The low levels of He₂H₁₀¹³⁺ as a staggered pentagonal dumbbell

Nucleus 1 (charge 2) is at (0,0,0.6); nucleus 2 (charge 2) is at (0,0,−0.6); nuclei 3–7 (charge 1) are at height z = 1.2, 1.275 from the z axis, at azimuths 0°, 72°, …, 288°; nuclei 8–12 (charge 1) are at height z = −1.2, 1.275 from the z axis, at azimuths 36°, 108°, …, 324°. They are held fixed. An electron in ℝ³, at distances r₁, …, r₁₂ from them, has H = −½Δ − 2/r₁ − 2/r₂ − 1/r₃ − … − 1/r₁₂ in atomic units. Which levels lie below −5.445, and in what order?

Bounds are rounded outwards (lower ones down, upper ones up). Gaps come from the printed bounds.

The point group D₅d makes the sites within {1,2} and {3–12} equivalent. Its 8 symmetry sectors are named here by a function that belongs to each, about the centroid, (s) being the invariant one and φ the azimuth; (x,y), (xy), (xz) and (xyz) are 2-fold. The second level of (s) is called 2(s). One s orbital on each of the 12 sites spans 2×(s), (x,y), 2×(z), (xy), (xz) and (xyz), and the 36 p orbitals span 3×(s), 4×(x,y), 3×(z), 3×(xy), 4×(xz), 3×(xyz), (sin 5φ) and (z sin 5φ).

The table gives the distances Rᵢⱼ and, from their unrounded values, the potential of the other charges Zⱼ and ⟨H⟩ (rounded up) in each nucleus's own 1s orbital.
site | to 1,2 | to 3–12 | Σ Zⱼ/Rᵢⱼ | 1s energy
1 | 1.2 | 1.41 (×5), 2.21 (×5) | 7.48 | −9.38
3 | 1.41, 2.21 | 1.50 (×2), 2.43 (×2), 2.53 (×2), 3.16 (×2), 3.50 | 6.19 | −6.24

By Birman–Schwinger, the levels below −(3.3)²/2 are as many as the eigenvalues above 3.3 of Σ ZᵢPᵢₙ/n, where Zᵢ is site i's charge and Pᵢₙ projects on its shell n of Sturmians (hydrogen orbitals with exponent 3.3) in the inner product of −½Δ + 5.445. Past shell N, replacing 1/n by 0 can only lower that count, and by 1/(N+1) only raise it. The larger count is finite once 14/(N+1) < 3.3, from N = 4 on. Interval arithmetic gives these numbers of levels in each sector, and of states in all:
N | (s) | (x,y) | (z) | (xy) | (xz) | others | states | time
2 | ≥0 | ≥0 | ≥0 | ≥0 | ≥0 | ≥0 | ≥0 | 9 ms
3 | ≥1 | ≥0 | ≥0 | ≥0 | ≥0 | ≥0 | ≥1 | 9 ms
4 | 1–6 | 0–3 | 1–4 | 0–2 | 0–2 | 0–2 | 2–28 | 40 ms
6 | 2–3 | 1 | 1–2 | 0–1 | 1 | 0 | 7–11 | 0.1 s
8 | 3 | 1 | 2 | 1 | 1 | 0 | 11 | 0.3 s
So exactly 11 states, not counting spin, lie below −5.445.

Moving the exponent from 3.3 until a count changes encloses each level E.
level | N=4 (0.2 s) | N=8 (0.5 s) | N=13 (6.0 s) | functions | last gap/(−E)
1(s) | [−10.9, −7.6] | [−9.89, −9.71] | [−9.836, −9.799] | 588 | 0.4%
2(s) | [−7.83, −4.20] | [−6.71, −6.57] | [−6.678, −6.659] | 588 | 0.3%
3(s) | [−7.21, −3.61] | [−6.04, −5.87] | [−5.999, −5.977] | 588 | 0.4%
1(x,y) | [−7.80, −5.14] | [−7.184, −7.131] | [−7.1754, −7.1698] | 983 | 0.08%
1(z) | [−10.3, −5.9] | [−8.71, −8.47] | [−8.635, −8.583] | 588 | 0.6%
2(z) | [−7.71, −3.05] | [−6.13, −5.74] | [−6.033, −5.976] | 588 | 1%
1(xy) | [−6.89, −3.38] | [−5.70, −5.58] | [−5.6783, −5.6693] | 977 | 0.2%
1(xz) | [−7.45, −3.95] | [−6.43, −6.30] | [−6.400, −6.386] | 983 | 0.2%
Of 24 pairs of levels in different sectors, these columns order 2, 23 and 23. N = 13 proves 1(s) < 1(z) < 1(x,y) < 2(s) < 1(xz) < (2(z), 3(s), overlapping) < 1(xy).

The counts are also what Lehmann's method needs. If (H−λ)(H+5.445) is negative on the span of m independent trial functions of a sector, the top m of its counted levels lie above λ. With Ritz's upper bounds, even-tempered s, p, d and f Gaussians of that symmetry give
1(s) in [−9.822415, −9.822387], 2(s) in [−6.67103, −6.67086] and 3(s) in [−5.99056, −5.99028] (169 functions, 50 s);
1(z) in [−8.614950, −8.614928] and 2(z) in [−6.00997, −6.00982] (169 functions, 49 s).
Taking the better of each pair of bounds, 1(s) < 1(z) < 1(x,y) < 2(s) < 1(xz) < 2(z) < 3(s) < 1(xy).

The first excitation, to 1(z), costs between 1.20 and 1.21.

With all lengths times 0.5, N = 13 gives 1(s) in [−16.820, −16.805], 1(z) in [−13.332, −13.317], 1(x,y) in [−11.5890, −11.5849], 2(s) in [−9.842, −9.827], 1(xz) in [−9.2346, −9.2254], 2(z) in [−7.575, −7.553], 3(s) in [−8.4498, −8.4452] and 1(xy) in [−8.0847, −8.0807]. So on the way 2(z) crosses 3(s) and 2(z) crosses 1(xy).